13 repelling beads joined by 15 springs

Classical beads a to m move in a plane. Each of the springs ab, ag, bc, bk, cd, de, ef, em, fg, gh, hi, ij, il, jk, lm has the energy r²/2, and each of the 78 pairs of beads adds 1/r³, r being their distance. Springs can cross. Enclose the lowest energy E₀.

Bounds are rounded outwards (lower ones down, upper ones up), the best c down, and energies in other dimensions up. Unless stated otherwise, gaps come from the printed bounds.

For any w > 0, 1/r³ ≥ m(w) − wr²/2 with m = (5/2)(w/3)^(3/5), and equality at w = 3/r⁵. Giving each pair a weight w leaves Σ m(w) plus a quadratic form in the positions, with the matrix Ω = L − L(w), where L is the springs' graph Laplacian and L(w) that of the weights. So Ω ⪰ 0 proves E₀ ≥ Σ m(w).

Equal weights. The degrees are 2, 3, 2, 2, 3, 2, 3, 2, 3, 2, 2, 2, 2, and det(λ − L) = λ(λ − 3)(λ³ − 9λ² + 23λ − 13)(λ⁴ − 9λ³ + 26λ² − 28λ + 9)². Its lowest nonzero root, 0.5587, must cover the eigenvalue 13w of L(w), so w = 0.04297 (rounded down) and E₀ ≥ 15.26.

Paths. There are 15, 21, 27, 15 pairs at graph distances D = 1, 2, 3, 4. Try w = c/D⁵. By Cauchy–Schwarz a pair's r² is at most D times the sum of r² along a shortest path, so it loads each spring there by c/D⁴, shared equally among such paths. The loads, divided by c, are
ag fg gh: 1 + 3/16 + 6/81 + 4/256 = 1.2772
ab ef hi: 1 + 3/16 + 6/81 + 2/256 = 1.2694
bc bk de em ij il: 1 + 3/16 + 5/81 + 5/256 = 1.2688
cd jk lm: 1 + 2/16 + 5/81 + 4/256 = 1.2024
Loads up to 1 keep Ω ⪰ 0, so c ≈ 0.7830. The unrounded c gives m ≈ 1.1166, 0.1396, 0.0414, 0.0174 and E₀ ≥ 21.05. Testing Ω directly allows c = 0.8481, for 22.09.

Free weights. E is convex in the Gram matrix of the beads, so its minimum in 12 dimensions is easy to find, and its unrounded distances give the best w, here rounded down.
pairs | D | r | w | m | r in 2D
ab ef hi | 1 | 1.357 | 0.652 | 1.0005 | 1.15
ag fg gh | 1 | 1.356 | 0.654 | 1.0023 | 1.17
bc bk de em ij il | 1 | 1.355 | 0.657 | 1.0051 | 1.60
cd jk lm | 1 | 1.328 | 0.726 | 1.0672 | 1.52
ac ak df fm hj hl | 2 | 2.224 | 0.0551 | 0.2272 | 1.60
af ah fh | 2 | 2.262 | 0.0506 | 0.2159 | 2.02
bd bj ce el ik im | 2 | 2.411 | 0.0368 | 0.1783 | 2.94
bg eg gi | 2 | 2.393 | 0.0381 | 0.1821 | 2.32
ck dm jl | 2 | 2.384 | 0.0389 | 0.1843 | 2.99
ad aj cf fl hk hm | 3 | 2.819 | 0.0168 | 0.1114 | 2.37
ae ai bf bh eh fi | 3 | 2.936 | 0.0137 | 0.0986 | 3.07
be bi ei | 3 | 2.996 | 0.0124 | 0.0928 | 4.01
cg dg gj gk gl gm | 3 | 2.922 | 0.014 | 0.0998 | 2.29
cj cm dk dl jm kl | 3 | 3.257 | 0.00817 | 0.0723 | 3.97
al am ch dh fj fk | 4 | 3.652 | 0.00461 | 0.0513 | 3.42
bl bm ci di ej ek | 4 | 3.599 | 0.00496 | 0.0536 | 4.55
cl dj km | 4 | 3.712 | 0.00425 | 0.0488 | 4.51
Ω has the diagonal 0.412, 0.86, 0.425, 0.425, 0.86, 0.412, 0.84, 0.412, 0.86, 0.425, 0.425, 0.425, 0.425, and exact elimination finds only the positive pivots 0.412, 0.567, 0.263, 0.183, 0.356, 0.220, 0.164, 0.08, 0.03, 0.192, 0.001, 0.007. So E₀ ≥ 22.76. Weights of 14 digits (0.02 s) give 22.78, and with the best of 150 descents in 2D,
22.78 ≤ E₀ ≤ 25.33.

Relative to the upper bound, the gap is 40% with equal weights, 17% with paths, 13% with the best c and 10% with free weights. The relaxed optimum spans 3 dimensions (numerically), with Σx² = 17.7, 17.7, 9.44 along its principal axes. The trial has Σx² = 25.9, 25.9. Of the gap, from unrounded values, 10.7% is the quadratic form Ω, and the tangents lose 89.3%, led by the rows of ac (20.7%), bc (19.2%) and ab (10.5%). The best energies found in 1D (70.90) and in 3D (22.79) obey the same bound.